Consistent marginals for the spin-1 Ising comb with single-ion anisotropy and a field along z

Each cell n ∈ ℤ has spins aₙ and bₙ of length 1 (ħ = 1), and

H = Σₙ [aˣₙaˣₙ₊₁ + aˣₙbˣₙ + (aᶻₙ)² + (bᶻₙ)² − 2 (aᶻₙ + bᶻₙ)].

Bound the ground-state energy per cell, e, by requiring a cluster's density matrix to look translation invariant.

Gaps and percentages come from the printed, rounded numbers, unless stated otherwise.

On the consecutive sites a₁, b₁, a₂, sharing each term equally among its copies gives

K = aˣ₁aˣ₂ + aˣ₁bˣ₁ + (1/2) [(aᶻ₁)² + (aᶻ₂)²] + (bᶻ₁)² − aᶻ₁ − aᶻ₂ − 2 bᶻ₁,

whose translates add up to H. The sectors of K begin at −2.51975 for even parity of the number of steps down from all spins up and −2.451 for odd. So e ≥ −2.5198 (bounds are verified and rounded outwards). Averaged over translations, the true state has the same reduced density matrix (marginal) on a₁ and a₂, and minimizing ⟨K⟩ under that condition raises the bound to −2.5024. To see what matters, each row below requires one more operator to have the same mean on all its copies in the cluster. Each was picked for its gain and simplicity, from up to 13 tried at that step. Any last rows that gained almost nothing are left out.

operator | copies' means in the previous optimal density matrix | e ≥ | part of the full gain so far | lost if only this row is dropped (from unrounded values)
aᶻₙ | 0.59, 0.69 | −2.5049 | 86% | 23%
(aˣₙ)² | 0.785, 0.797 | −2.5037 | 93% | 13%
(aᶻₙ)² | 0.686, 0.679 | −2.5024 | 100% | 7%

The multipliers of these conditions add terms that cancel between translates. Rounded, they give the certificate

K′ = aˣ₁aˣ₂ + aˣ₁bˣ₁ + 0.86 (aᶻ₁)² + 0.14 (aᶻ₂)² + (bᶻ₁)² − 1.9 aᶻ₁ − 0.1 aᶻ₂ − 2 bᶻ₁ − 0.56 (aˣ₁)² + 0.56 (aˣ₂)².

The sectors of K′ begin at −2.502402 for even parity and −2.501897 for odd. So e ≥ −2.50241. The last row's −2.5024 uses the multipliers before rounding, in a separate certificate.

On a₁…a₃, equal shares give −2.5074, and equal marginals on a₁b₁a₂ and a₂b₂a₃ give −2.4753.

operator | copies' means in the previous optimal density matrix | e ≥ | part of the full gain so far | lost if only this row is dropped (from unrounded values)
aᶻₙ | 0.59, 0.48, 0.71 | −2.4812 | 82% | 15%
(aᶻₙ)² | 0.636, 0.645, 0.619 | −2.4795 | 87% | 9%
aˣₙaˣₙ₊₁ | −0.665, −0.677 | −2.4778 | 92% | 2%
(aˣₙ)² | 0.816, 0.816, 0.823 | −2.4768 | 95% | 4%
aᶻₙbʸₙaʸₙ₊₁ | −0.028, −0.048 | −2.4764 | 97% | 1%
aʸₙbʸₙ | 0.080, 0.067 | −2.4762 | 97% | 0.6%

Rounded, the multipliers of these conditions give

K″ = 0.66 aˣ₁aˣ₂ + 0.34 aˣ₂aˣ₃ + 0.5 aˣ₁bˣ₁ + 0.5 aˣ₂bˣ₂ + 0.36 (aᶻ₁)² + 0.62 (aᶻ₂)² + 0.02 (aᶻ₃)² + 0.5 (bᶻ₁)² + 0.5 (bᶻ₂)² − 0.74 aᶻ₁ − 1.24 aᶻ₂ − 0.02 aᶻ₃ − bᶻ₁ − bᶻ₂ − 0.24 (aˣ₂)² + 0.24 (aˣ₃)² + 0.04 aᶻ₁bʸ₁aʸ₂ − 0.04 aᶻ₂bʸ₂aʸ₃ + 0.04 aʸ₁bʸ₁ − 0.04 aʸ₂bʸ₂.

The sectors of K″ begin at −2.477003 for even parity and −2.474 for odd. So e ≥ −2.4771. The last row's −2.4762 uses the multipliers before rounding, and the full −2.4753 uses all the conditions, in separate certificates.

Matrix-product states of bond dimension χ give e ≤ −2.4690 (χ = 2) and −2.4692 (χ = 4 to 32). The best product state found has −2.4567, so the correlation energy is about 0.0125. The table's three lower bounds impose no condition, equal means for the terms of H, and equal marginals. The gap from the third to −2.4692 is given relative to the correlation energy.

best cluster tried of each length | states | no condition | terms of H | marginals | gap | time
a₁b₁a₂ | 27 | −2.5198 | −2.5046 | −2.5024 | 266% | 0.04 s
a₁…b₂ | 81 | −2.497 | −2.497 | −2.497 | 222% | 0.03 s
a₁…a₃ | 243 | −2.5074 | −2.4776 | −2.4753 | 49% | 0.4 s

Hence −2.4753 ≤ e ≤ −2.4692. The lower bound comes from the marginals on a₁…a₃, by a separate certificate that is not printed. On a₁…a₃, operators outside H close 27% of the gap left at −2.4776.

uncertified mean | optimum on 3 spins | on 5 | trial state
aˣₙaˣₙ₊₁ | −0.652 | −0.677 | −0.696
aˣₙbˣₙ | −0.465 | −0.490 | −0.504
(aᶻₙ)² | 0.685 | 0.632 | 0.610
(bᶻₙ)² | 0.836 | 0.825 | 0.815
aᶻₙ | 0.624 | 0.565 | 0.540
bᶻₙ | 0.829 | 0.817 | 0.807
(aˣₙ)² | 0.791 | 0.819 | 0.832

The optimum has entropy 0.10 bits on a₁b₁a₂ but 0.93 on a₁, a drop that no translation-invariant state can have. On a₁…a₃ the drop is 0.62 bits.

With coefficient g on O = aᶻₙ + bᶻₙ, equal marginals within a₁…a₃ and freshly optimized trial states with χ ≤ 16 give:

g | e ≥ | e ≤ | product state | gap | ⟨O⟩ at the optimum | in the trial state
−0.5 | −1.23731 | −1.23655 | −1.23516 | 55% | 0.296 | 0.299
−1 | −1.468939 | −1.468926 | −1.467559 | 0.95% | 0.638 | 0.638
−2 | −2.4753 | −2.4692 | −2.4567 | 49% | 1.383 | 1.347
−3 | −4.167 | −4.145 | −4.037 | 20% | 1.879 | 1.904
−4 | −6.0973 | −6.0889 | −6.0000 | 9.4% | 1.960 | 1.967